The Lipkin–Meshkov–Glick model with 40 fermions: bounds from sums of squares

40 fermions occupy two 40-fold levels a distance 50 apart, in the multiplet of largest quasi-spin. They have the pair-scattering term −(S₊² + S₋²)/2 and an exchange term 2 (S_x² + S_y²). On the 41 states of S = 20, with [S_x, S_y] = iS_z,
H = S_x² + 3 S_y² + 50 S_z.
Bound the lowest eigenvalue E.

Bounds are rounded outwards (lower ones down, upper ones up). Gaps and percentages come from the printed numbers, unless stated otherwise.

A coherent state along the unit vector n has ⟨S_x²⟩ = 390 n_x² + 10, so ⟨H⟩ = 390 n_x² + 1170 n_y² + 1000 n_z + 40. At n = (0, 0, −1), E ≤ −960.00. At the unrounded minimum the curvatures of ⟨H⟩/S are 89.00 and 167.0, so harmonic fluctuations would lower its −960.000 by (√167.0 − √89.00)²/4, to −963.043 (uncertified). With m the projection on the unrounded best n, the states m = 19 and 18 lie 128 and 252 above m = 20, and |⟨20|H|18⟩| ≈ 27.9. Mixing m ≥ 18 gives E ≤ −963.058, m ≥ 16 gives E ≤ −963.163 and m ≥ 12 gives E ≤ −963.166.

Berezin–Lieb. H is an integral over coherent-state projectors, which resolve the identity, of a function found by S_x → 21 n_x and S_x² → 21·21.5 n_x² − 10.5. So E is at least that function's minimum on the sphere. The function is 451.5 n_x² + 1354.5 n_y² + 1050 n_z − 42. Adding 523.74 (n² − 1) and completing squares, E ≥ −42 − 523.74 − 525²/523.74 ≥ −1092.01.

Real squares. Adding 1.22 times the Casimir S_x² + S_y² + S_z² = 420 gives H + 512.4 = 2.22 S_x² + 4.22 S_y² + 1.22 S_z² + 50 S_z. Completing each square, E ≥ −512.4 − 25²/1.22 ≥ −1024.70. Equality would need the sharp values S_x = 0, S_y = 0 and S_z ≈ −20.5, against ΔS_x ΔS_y ≥ |⟨S_z⟩|/2 ≈ 10.25.

Complex squares are positive too, and bring in the commutators:
A = 2.1761 S_x − 3.0145 iS_y, A†A = 4.73541121 S_x² + 9.08721025 S_y² + 6.55985345 S_z,
B = 1.1761 S_z + 23.49275, B†B = 1.38321121 S_z² + 55.25964655 S_z + 551.9093025625.
With 1.1761 times the Casimir,
H + 493.962 = 2.1761 S_x² + 4.1761 S_y² + 1.1761 S_z² + 50 S_z = A†A/2.1761 + B†B/1.1761 + r S_y² − 23.49275²/1.1761,
where r = 4.1761 − 3.0145²/2.1761 ≈ 0.00018 > 0. So E ≥ −493.962 − 23.49275²/1.1761 ≥ −963.233.

Diagonalization gives E ≤ −963.16643, which is about 3.17 below the best coherent state's −960.000. Gaps are shares of that 3.17. The ground state's unrounded moments give ⟨A†A/2.1761⟩ ≈ 0.0015, ⟨B†B/1.1761⟩ ≈ 0.063 and ⟨r S_y²⟩ ≈ 0.0013. The harmonic estimate is too high by 3.9%. The best sums of squares of polynomials of degree d in the spin give these bounds, beside the (uncertified) moments of their dual solutions. Each row has its own certificate, which isn't printed, so d = 1 can beat the rounded squares above.
d | operators | E ≥ | gap | ⟨S_x²⟩ | ⟨S_y²⟩ | ⟨S_z²⟩ | ⟨S_z⟩ | time
1 | 4 | −963.23140 | 2.0% | 13.83 | 7.21 | 398.96 | −19.97 | 20 ms
2 | 9 | −963.16644 | 0.00032% | 13.74 | 7.26 | 399.00 | −19.97 | 60 ms
exact | – | −963.16644 | – | 13.74 | 7.26 | 399.00 | −19.97 | –

For other spins, with the linear terms multiplied by S/20, the energy, that scale and each method's gap are below. The row S = 20 uses the figures above, and the others unrounded ones.
S | E ≤ | scale | Berezin–Lieb | real squares | d = 1 | d = 2
5 | −53.30 | 0.803 | 4199% | 1889% | 7.9% | ≤0.01%
10 | −231.59 | 1.59 | 4114% | 1926% | 4.1% | ≤0.01%
20 | −963.16 | 3.17 | 4064% | 1941% | 2.0% | 0.00032%
40 | −3926.31 | 6.32 | 4046% | 1953% | 1.0% | ≤0.01%
80 | −15852.62 | 12.6 | 4035% | 1957% | 0.52% | ≤0.01%